Stretching zero-point energy of ethynylphosphine

Consider the 5 bonds of ethynylphosphine (SMILES C#CP), leaving out all other motion: 1 is C–C (1.216 Å, a = 1.89 Å⁻¹); 2 is C–P (1.781 Å, a = 1.61 Å⁻¹); 3 is C–H (1.075 Å, a = 1.87 Å⁻¹); 4 and 5 are P–H (1.430 Å, a = 1.65 Å⁻¹). With Δrᵢ a bond's extension and aᵢ its Morse parameter, let xᵢ = aᵢΔrᵢ ∈ ℝ, pᵢ = −i∂/∂xᵢ and yᵢ = 1 − exp(−xᵢ). Wilson's kinetic matrix and B3LYP/def2-SVP force constants, rounded and without couplings under 0.4%, give symmetric matrices g and f. In cm⁻¹, H = p·gp + y·fy, with

p·gp = 10p₁² + 5.05p₂² + 63.4p₃² + 47(p₄² + p₅²) − 8.5p₁p₂ − 9.9p₁p₃ − 0.37(p₂p₄ + p₂p₅),
y·fy = 118000y₁² + 35900y₂² + 46100y₃² + 29900(y₄² + y₅²) + 3100y₁y₂ − 1400y₁y₃ + 790(y₂y₄ + y₂y₅).

Bound its lowest eigenvalue E. All claims are about this model, not about experiment.

Bounds, including any figure marked "at least", are rounded outwards (lower ones down, upper ones up); within lower bounds, ε and d·η/2 are rounded up, and the bonds' energies down. The percentages below come from the printed numbers.

Uncoupled, each bond would be a Morse oscillator with energy √(gᵢᵢfᵢᵢ) − gᵢᵢ/4, in all 1083.778 + 424.525 + 1693.752 + 2·1173.703 = 5549.461. Since |2gᵢⱼpᵢpⱼ| ≤ ε(gᵢᵢpᵢ² + gⱼⱼpⱼ²) for ε = |gᵢⱼ|/√(gᵢᵢgⱼⱼ), and likewise for f, paying for the cross terms leaves the shares (0.204, 0.375, 0.803, 0.987, 0.987) of the gᵢᵢ and (0.966, 0.95, 0.99, 0.987, 0.987) of the fᵢᵢ. So E ≥ 481.7 + 253.66 + 1511.57 + 2·1158.44 = 4563.81, and with one quantum in bond 2 the next level is at least 5068.3.

Completing a square with any vector field F(x) gives p·gp ≥ div F − F·g⁻¹F. Take F = N(y − η) for a matrix N with diagonal d, so that div F = Σdᵢ(1 − yᵢ), and put η = f⁻¹d/2. What remains is a quadratic form, and

E ≥ tr N − d·η/2 whenever f − Nᵀg⁻¹N ⪰ 0.

For N = diag(640.5, 191.6, 1530.6, 1181.5, 1181.5) that matrix has the pivots 50000, 19500, 424, 99.7, 0.695, and E ≥ 4725.7 − 37.15. The choice N = √(gf) makes the matrix vanish. Its trace is half the sum of the harmonic frequencies 656.8, 2155.9, 2370.8, 2370.9, 3468.6, which before their rounding is at least 5511.50. It has d = (1060.18, 375.64, 1704.83, 1185.43, 1185.43) and η = (0.00454, 0.00460, 0.0186, 0.0198, 0.0198), whose unrounded values give d·η/2 ≤ 42.52.

From above, take the product of exp(−bᵢ(1 − mᵢ)xᵢ + bᵢyᵢ), with b = (108.6, 84.31, 26.97, 25.22, 25.22) and means ⟨y⟩ = m = (0.00464, 0.0053, 0.0186, 0.0198, 0.0198). Its energy is 2753.15 (kinetic) + 2753.38 (variances) + 43.06 (m·fm). Ritz's method multiplies it by polynomials in y. Each distance below is to the best opposite bound, 5468.98 or 5469.16, relative to the anharmonic correction 42.52.

method | bound | distance | time
N diagonal | ≥ 4688.55 | 1840% | 30 ms
N on bonds that meet (15 entries) | ≥ 5461.3 | 18% | 40 ms
N full (25 entries) | ≥ 5468.98 | 0.42% | 10 ms
degree 0 (1 function) | ≤ 5549.6 | 190% | 40 ms
degree 2 (21 functions) | ≤ 5474.8 | 14% | 40 ms
degree 4 (126 functions) | ≤ 5469.61 | 1.5% | 40 ms
degree 6 (462 functions) | ≤ 5469.20 | 0.52% | 50 ms
degree 8 (1287 functions) | ≤ 5469.16 | 0.42% | 70 ms

Temple's inequality cannot start, since 5068.3 is 401 below the trial energy. So 5468.98 ≤ E ≤ 5469.16 for ethynylphosphine, and the uncoupled value is too high by at least 80.

Forcing some entries of N to zero, and maximizing its trace again, shows what the 5 kinds of pair with the largest |NᵢⱼNⱼᵢ| are worth; the loss is the fall in the lower bound. Couplings are relative to the geometric mean of the diagonal, and the correlation of the y's is the Ritz state's.

pairs | bonds | in g | in f | correlation | loss
(1,2) | C–C, C–P | −0.598 | 0.024 | −0.314 | 440
(1,3) | C–C, C–H | −0.197 | −0.009 | −0.094 | 250
(2,3) | C–P, C–H | 0 | 0 | −0.017 | 7.6
(2,4) (2,5) | C–P, P–H | −0.012 | 0.012 | −0.011 | <0.3
(1,4) (1,5) | C–C, P–H | 0 | 0 | 0.001 | <0.3

For other masses, recalculate the full N, and the Ritz value at degree 8 with b and m adapted to the new g. A deuteron on bond 3 makes g₃₃ = 34.18 and 5011.80 ≤ E ≤ 5012.00. A deuteron on bond 4 makes g₄₄ = 24.25 and 5140.68 ≤ E ≤ 5140.85. In this model deuterium therefore prefers bond 3 (C–H), by at least 120 cm⁻¹.

Gaps and ratios use the printed bounds unless stated. Intermediate decimals and uncertified values are each rounded from full precision. The final lower bound is that of the full N, kept to eight decimals.